Weighted clusters for the spin-3/2 Heisenberg model on the square lattice

Spins 3/2 sit on the infinite square lattice. Its 2D cell has one site (A), and A(1,0) is A shifted by (1,0) cells. Each cell's two bonds are equivalent, with J = 1: A–A(1,0), A–A(0,1).
H = Σ J Sᵢ·Sⱼ counts each bond once, with ħ = 1. Bound the ground-state energy per site, e.

Bounds are rounded outwards (lower ones down, upper ones up), and a tiny safety margin can shift even round values. Gaps and percentages come from the printed numbers.

Let c be the mean of ⟨S·S⟩ over the bonds. Then e = 2c. Adding angular momenta shows 4c ≥ −21/2 on a four-arm star (A, A(1,0), A(−1,0), A(0,1), A(0,−1)). Multiplying by 0.5 gives e ≥ −5.2500.

Any state bounds e from above. These repeat a unit along the given cell vectors, perhaps with commuting or disjoint gates on top, so that interval arithmetic can evaluate them on the infinite lattice.
optimized unit | repeated by | e ≤
two unentangled spins | (1,1) (1,−1) | −4.5 + 10⁻⁶
two spins with 4 commuting gates exp(−iθSᶻSᶻ), one a bond, in local axes | (1,1) (1,−1) | −4.8901
one 8-site cluster | (2,−2) (1,3) | −4.7748
two 8-site clusters joined by eight 2-site gates | (4,0) (0,4) | −4.8983

For Anderson's cluster bound, spread one cell's total coupling, 2 for c, over the matching terms in a cluster, to make an operator W. Averaged over its symmetry copies, ⟨W⟩ = e in the ground state, so e ≥ λ for its lowest eigenvalue λ. The weights can be tuned, and other terms added with weights that cancel over equivalent places, since neither changes that average. These are five of 15 clusters tried with tuned weights, each the best trade-off of bound and simplicity in its size range, except II, picked as a weaker contrast:
I, A with three of its four neighbours: A, A(−1,0), A(0,1), A(0,−1)
II, a square: A, A(1,0), A(1,1), A(0,1)
III, A with its four neighbours: A, A(1,0), A(−1,0), A(0,1), A(0,−1)
IV, a square with two of its eight neighbours: A, A(1,0), A(1,1), A(0,1), A(−1,1), A(0,2)
V, a square with four of its eight neighbours: A, A(1,0), A(1,1), A(0,1), A(−1,0), A(1,2), A(0,−1), A(2,1)

The table has certified lower bounds on e, with the number of free weights in brackets. The gap is from a row's best bound to the best trial state's energy, relative to that energy's magnitude, 4.8983.
cluster | sites | bonds | equal weights | tuned weights | added pair terms | added four-site terms | gap | seconds
I | 4 | 3 | −5.5001 | −5.5001 (1) | −5.5001 (2) | none free | 12% | 0.2
II | 4 | 4 | −6.0001 | none free | none free | none free | 22% | <0.1
III | 5 | 4 | −5.2501 | none free | none free | none free | 7.2% | <0.1
IV | 6 | 6 | −5.4000 | −5.2501 (2) | −5.2501 (10) | −5.2501 (15) | 7.2% | 0.4
V | 8 | 8 | −5.2097 | −5.2059 (1) | −5.1304 (8) | not run | 4.7% | 12
On V, tuned weights close 1.2% of the gap from −5.2097 and added pair terms 24%.

Number the sites of V from 1 to 8. Each row's terms share its weight evenly.
for | terms | equal weight | mean in a ground state of that W | tuned weight
c | 1–2, 1–4, 2–3, 3–4 | 1 | −2.557 | 1.1
c | 1–5, 1–7, 3–6, 3–8 | 1 | −2.653 | 0.9
Equal weights let c be −2.653 on 1–5 but −2.557 on the equivalent 1–2. Tuning gives these two terms the weights 0.23 and 0.28, and both means become −2.603 in a mixture of the tuned W's lowest states. For total Sᶻ = 4, 5, 6, 7, 8, W's lowest levels are −5.2061, −5.2061, −5.2061, −4.0631, −2.7509, and no other sector goes below the least of them. With these rounded weights, interval Cholesky factorization proves W ≥ −5.2061, so e ≥ −5.2061. The table's −5.2059 comes from a separate certificate, with the weights tuned to seven decimals.

That optimum still tells apart operators that the lattice makes equivalent. Added terms equalize the set below, the best of up to four tried, using three of the seven further free weights.
added terms | mean beforehand | weight
S·S on 1–3 | 2.016 | −0.508
S·S on 2–4 | 2.250 | 0.238
S·S on 2–7, 2–8, 4–5, 4–6 | 2.179 | 0.002
S·S on 5–7, 6–8 | 2.250 | 0.268
The two earlier weights are now 0.927, 1.073. With this rounding, W ≥ −5.1322, so e ≥ −5.1322, a gain of 0.0739. The table's −5.1304 comes from a separate certificate, with all eight free weights tuned to seven decimals.

The best lower bound is the table's entry for V with added pair terms, whose certificate isn't printed. So −5.1304 ≤ e ≤ −4.8983, which is 0.3983 to 0.6304 below the unentangled state's −4.5. Quantum Monte Carlo on 900 sites at temperature 1/20 gives an uncertified −4.9866 ± 0.0011, 62% of the way from the lower bound to the upper.